A ground-state mean from energy bounds: the XY model on an infinite decorated chain of three sites per cell

Each site has a spin ½ with Pauli matrices X, Y, Z, and a string is a product of these. H is the sum of h over all shifts of the site numbers by multiples of 3. Its ground-state energy is e₀ for each copy of h. Enclose ⟨O⟩ in any ground state that those shifts leave unchanged, for
  (a) h = X₁X₂ + X₁X₃ + X₁X₄ + 4Y₁Y₂ + 4Y₁Y₃ + 4Y₁Y₄
    O = −X₁X₂
  (b) h = 2X₁X₂ + 2X₁X₃ + X₁X₄ + 4Y₁Y₂ + 4Y₁Y₃ + Y₁Y₄
    O = −Y₁Y₂ − Y₁Y₃ − Y₁Y₄

Bounds are rounded outwards (lower ones down, upper ones up). Percentages come from the rounded numbers as printed.

(a) For an upper bound, take the uniform mixture with Y₁Y₂ = Y₁Y₃ = Y₁Y₄ = −1, repeated every three sites. Only products of the fixed strings have nonzero means, so ⟨X₁X₂⟩ = ⟨X₁X₃⟩ = ⟨X₁X₄⟩ = 0. This gives ⟨h⟩ = 4·(−1) + 4·(−1) + 4·(−1) = −12.

From here on, consider only states that H's shifts leave unchanged, so that a string and its shifts have the same mean. If K = h + λO has ⟨K⟩ ≥ L in every such state, then in a ground state λ⟨O⟩ is at least L minus the trial energy.

For λ = 1, K = X₁X₃ + X₁X₄ + 4Y₁Y₂ + 4Y₁Y₃ + 4Y₁Y₄. On any set of mutually anticommuting strings P, Σ⟨P⟩² ≤ 1, because the operator Σ⟨P⟩P has the mean Σ⟨P⟩² and squares to that same number. These inequalities can be added with weights. The weighted sets
  2 × {X₁X₃, Y₁Y₂}
  2 × {X₁X₄, Y₁Y₃}
  1 × {X₁X₃, Y₁Y₄}
  1 × {Y₁Y₄, X₄X₇}
add up to 3⟨X₁X₃⟩² + 3⟨X₁X₄⟩² + 2⟨Y₁Y₂⟩² + 2⟨Y₁Y₃⟩² + 2⟨Y₁Y₄⟩² ≤ 6. By Cauchy–Schwarz, with each squared coupling divided by its coefficient in that sum,
  ⟨K⟩² ≤ 6·(1/3 + 1/3 + 16/2 + 16/2 + 16/2) = 148,
so ⟨O⟩ ≥ (−√148 + 12) ≥ −0.166.

For λ = −3, K = 4X₁X₂ + X₁X₃ + X₁X₄ + 4Y₁Y₂ + 4Y₁Y₃ + 4Y₁Y₄. The weighted sets
  1 × {X₁X₃, Y₁Y₂}
  2 × {X₁X₂, Y₁Y₃}
  1 × {X₁X₄, Y₁Y₂}
  2 × {X₁X₂, Y₁Y₄}
add up to 4⟨X₁X₂⟩² + ⟨X₁X₃⟩² + ⟨X₁X₄⟩² + 2⟨Y₁Y₂⟩² + 2⟨Y₁Y₃⟩² + 2⟨Y₁Y₄⟩² ≤ 6. By Cauchy–Schwarz,
  ⟨K⟩² ≤ 6·(16/4 + 1 + 1 + 16/2 + 16/2 + 16/2) = 180,
so ⟨O⟩ ≤ (√180 − 12)/3 ≤ 0.473.

Hence −0.166 ≤ ⟨O⟩ ≤ 0.473, which is 32% of [−1, 1]. Numerically (uncertified, on a ring of 12 sites) ⟨O⟩ ≈ 0.084.

(b) For an upper bound, start from the uniform mixture with Y₁Y₂ = Y₁Y₃ = Y₁Y₄ = −1, repeated every three sites. With c = cos θ and s = sin θ, U = exp(iθG/2) has U†PU = cP + i·sPG if P anticommutes with G. Apply U, with all its repeats, in turn for
  G = Z₁X₂Y₃, c₁ = 24/25, s₁ = 7/25
  G = Z₁Y₂X₃, c₂ = 24/25, s₂ = 7/25
Only products of the fixed strings have nonzero means in the starting state, so ⟨X₁X₂⟩ = −s₁ = −7/25, ⟨X₁X₃⟩ = −s₂ = −7/25, ⟨X₁X₄⟩ = 0, ⟨Y₁Y₂⟩ = −c₂ = −24/25, ⟨Y₁Y₃⟩ = −c₁ = −24/25, ⟨Y₁Y₄⟩ = −c₁²c₂² = −331776/390625. This gives ⟨h⟩ = 2·(−7/25) + 2·(−7/25) + 4·(−24/25) + 4·(−24/25) − 331776/390625 ≤ −9.6493.

For λ = 1, K = 2X₁X₂ + 2X₁X₃ + X₁X₄ + 3Y₁Y₂ + 3Y₁Y₃. The weighted sets
  4 × {X₁X₃, Y₁Y₂}
  4 × {X₁X₂, Y₁Y₃}
  1 × {X₁X₄, Y₁Y₂}
  1 × {X₁X₄, Y₁Y₃}
add up to 4⟨X₁X₂⟩² + 4⟨X₁X₃⟩² + 2⟨X₁X₄⟩² + 5⟨Y₁Y₂⟩² + 5⟨Y₁Y₃⟩² ≤ 10. By Cauchy–Schwarz,
  ⟨K⟩² ≤ 10·(4/4 + 4/4 + 1/2 + 9/5 + 9/5) = 61,
so ⟨O⟩ ≥ (−√61 + 9.6493) ≥ 1.839.

For λ = −4, K = 2X₁X₂ + 2X₁X₃ + X₁X₄ + 8Y₁Y₂ + 8Y₁Y₃ + 5Y₁Y₄. The weighted sets
  3 × {X₁X₃, Y₁Y₂}
  1 × {X₁X₂, Y₁Y₃}
  2 × {X₁X₄, Y₁Y₃}
  2 × {X₁X₂, Y₁Y₄}
add up to 3⟨X₁X₂⟩² + 3⟨X₁X₃⟩² + 2⟨X₁X₄⟩² + 3⟨Y₁Y₂⟩² + 3⟨Y₁Y₃⟩² + 2⟨Y₁Y₄⟩² ≤ 8. By Cauchy–Schwarz,
  ⟨K⟩² ≤ 8·(4/3 + 4/3 + 1/2 + 64/3 + 64/3 + 25/2) = 1400/3,
so ⟨O⟩ ≤ (√(1400/3) − 9.6493)/4 ≤ 2.989.

Hence 1.839 ≤ ⟨O⟩ ≤ 2.989, which is 19% of [−3, 3]. Numerically ⟨O⟩ ≈ 2.661.